Lowest energy at 2/3 flux quantum per cell in an oblique lattice with plane group p1

A spinless charge in the infinite plane has H = (−i∇ − A)² + V, with

V = −0.3 C₁ − 0.2 C₂ + 0.2 C₃
C₁ = sin x
C₂ = sin y
C₃ = sin(x − y)

The coordinates are the phases bᵢ·r of the cell's reciprocal basis, so ∇² = ∂x² + 0.5∂x∂y + 2∂y², with energies in units of ħ²b₁²/2m. Reciprocal vectors G = (h, j) have integer entries, and |G|² = h² + 0.5hj + 2j². Lengths are in units of 1/b₁. The field B = curl A is uniform, and B times the cell's area is 2π × 2/3. Bound the bottom E₀ of the spectrum.

Bounds are rounded outwards (lower ones down, upper ones up) unless marked ≈, and the factors exp(−X/2) and √(1 − exp(−X)) below are rounded up. Percentages come from the printed numbers.

The cell's area is 4π²/√1.9375, so B ≈ 0.1476895, and without V the Landau levels are (2n + 1)B. Term by term V ≥ −(0.3×1 + 0.2×1 + 0.2×1) = −0.7, and subdividing the cell proves V ≥ v = −0.61. Hence E₀ ≥ B + v ≥ −0.463. By the diamagnetic inequality, E₀ is also at least its value with no field, which plane waves put above −0.062. To mix the two, let K = (−i∇ − A)² ≥ B and write H = 0.4K + (0.6K + V). The bracket is at least the bottom of −0.6∇² + V, which plane waves put above −0.099. So E₀ ≥ 0.4B − 0.099 ≥ −0.040, better than either.

Let P project on the lowest Landau level. It turns a wave exp(iG·r) into exp(−X/2) times a unitary, with X = |G|²/2B. These are the waves of V and V²:

wave | G² | sum of coefficients' sizes ≤ | X | exp(−X/2) ≤
C₁ | 1 | 1 | 3.385 | 0.185
C₂ | 2 | 1 | 6.77 | 0.034
C₃ | 2.5 | 1 | 8.46 | 0.015
C₄ = cos x | 1 | 1 | 3.385 | 0.185
C₅ = cos y | 2 | 1 | 6.77 | 0.034
C₆ = cos(x − y) | 2.5 | 1 | 8.46 | 0.015
C₇ = cos(x + y) | 3.5 | 1 | 11.8 | 0.003
C₈ = cos 2x | 4 | 1 | 13.5 | 0.002
C₉ = cos(2x − y) | 5 | 1 | 16.9 | 0.001
C₁₀ = cos(x − 2y) | 8 | 1 | 27.1 | 0.001
C₁₁ = cos 2y | 8 | 1 | 27.1 | 0.001
C₁₂ = cos(2x − 2y) | 10 | 1 | 33.9 | 0.001

So ‖PVP‖ ≤ 0.3×0.185 + 0.2×0.034 + 0.2×0.015 = 0.0653. Each wave leaks out of the level with amplitude √(1 − exp(−X)), so the squared coupling to higher levels is at most (0.3×0.983 + 0.2×1 + 0.2×1)² ≤ 0.4829. It's also at most ‖PV²P‖, and
V² = 0.085 + 0.04 C₄ − 0.06 C₅ + 0.06 C₆ − 0.06 C₇ − 0.045 C₈ + 0.06 C₉ − 0.04 C₁₀ − 0.02 C₁₁ − 0.02 C₁₂
makes that at most 0.085 + 0.04×0.185 + 0.06×0.034 + 0.06×0.015 + 0.06×0.003 + 0.045×0.002 + 0.06×0.001 + 0.04×0.001 + 0.02×0.001 + 0.02×0.001 ≤ 0.0958. The two blocks of H are at least B − 0.0653 ≥ 0.0823 and 3B + v ≥ −0.1670. The 2×2 matrix with that diagonal and squared coupling 0.0958 gives E₀ ≥ −0.377, which is no improvement. From above, the level's Gaussian state damps each wave by exp(−X). Centred at (1/2, 1/2)π, where C₁ ≈ 1.00, C₂ ≈ 1.00 and C₃ ≈ 0, it gives E₀ ≤ 0.138.

The unitaries for (1, 0) and (0, 1) commute up to exp(±2πi × 3/2), so they reduce to 2×2 clock and shift matrices, times phases exp(iθ₁) and exp(iθ₂). Now let P keep N levels. At each θ, Ritz's method gives an upper bound. Any E < (2N + 1)B + v is a lower one if no eigenvalue falls below it on subtracting [PV²P − (PVP)²]/[(2N + 1)B + v − E] (Schur). The best state's energy is stationary in θ, so a grid of half-spacing δ misses it by at most ½Σ|V(G)|(|h| + |j|)²δ² ≈ 0.650δ², an allowance that the lower bounds include.

N | (2N + 1)B + v | E₀ ≥ | E₀ ≤ | width/(B − E₀) | allowance for θ | time
1 | −0.17 | −0.363 | 0.093 | 393% | 0.0050 | 0.2 s
2 | 0.13 | −0.185 | 0.091 | 238% | 0.0050 | 0.2 s
4 | 0.72 | −0.020 | 0.065 | 73% | 0.00055 | 0.7 s
8 | 1.90 | 0.026 | 0.040 | 12% | 6.1×10⁻⁵ | 2.2 s
32 | 8.99 | 0.03121 | 0.03177 | 0.48% | 0.00055 | 3.8 s

So 0.03121 ≤ E₀ ≤ 0.03177, and the lattice lowers the energy by between 0.11591 and 0.11648. The table's percentages take B − E₀ as 0.11591. The lowest level's upper bound alone finds 47% of the proved 0.11591. At other fields:

flux quanta | B | E₀ | B − E₀
0 | 0 | [−0.062, −0.061] | [0.061, 0.062]
2/3 | 0.1476895 | [0.03121, 0.03177] | [0.11591, 0.11648]
1 | 0.2215 | [0.064, 0.065] | [0.156, 0.158]
2 | 0.4431 | [0.230, 0.232] | [0.211, 0.214]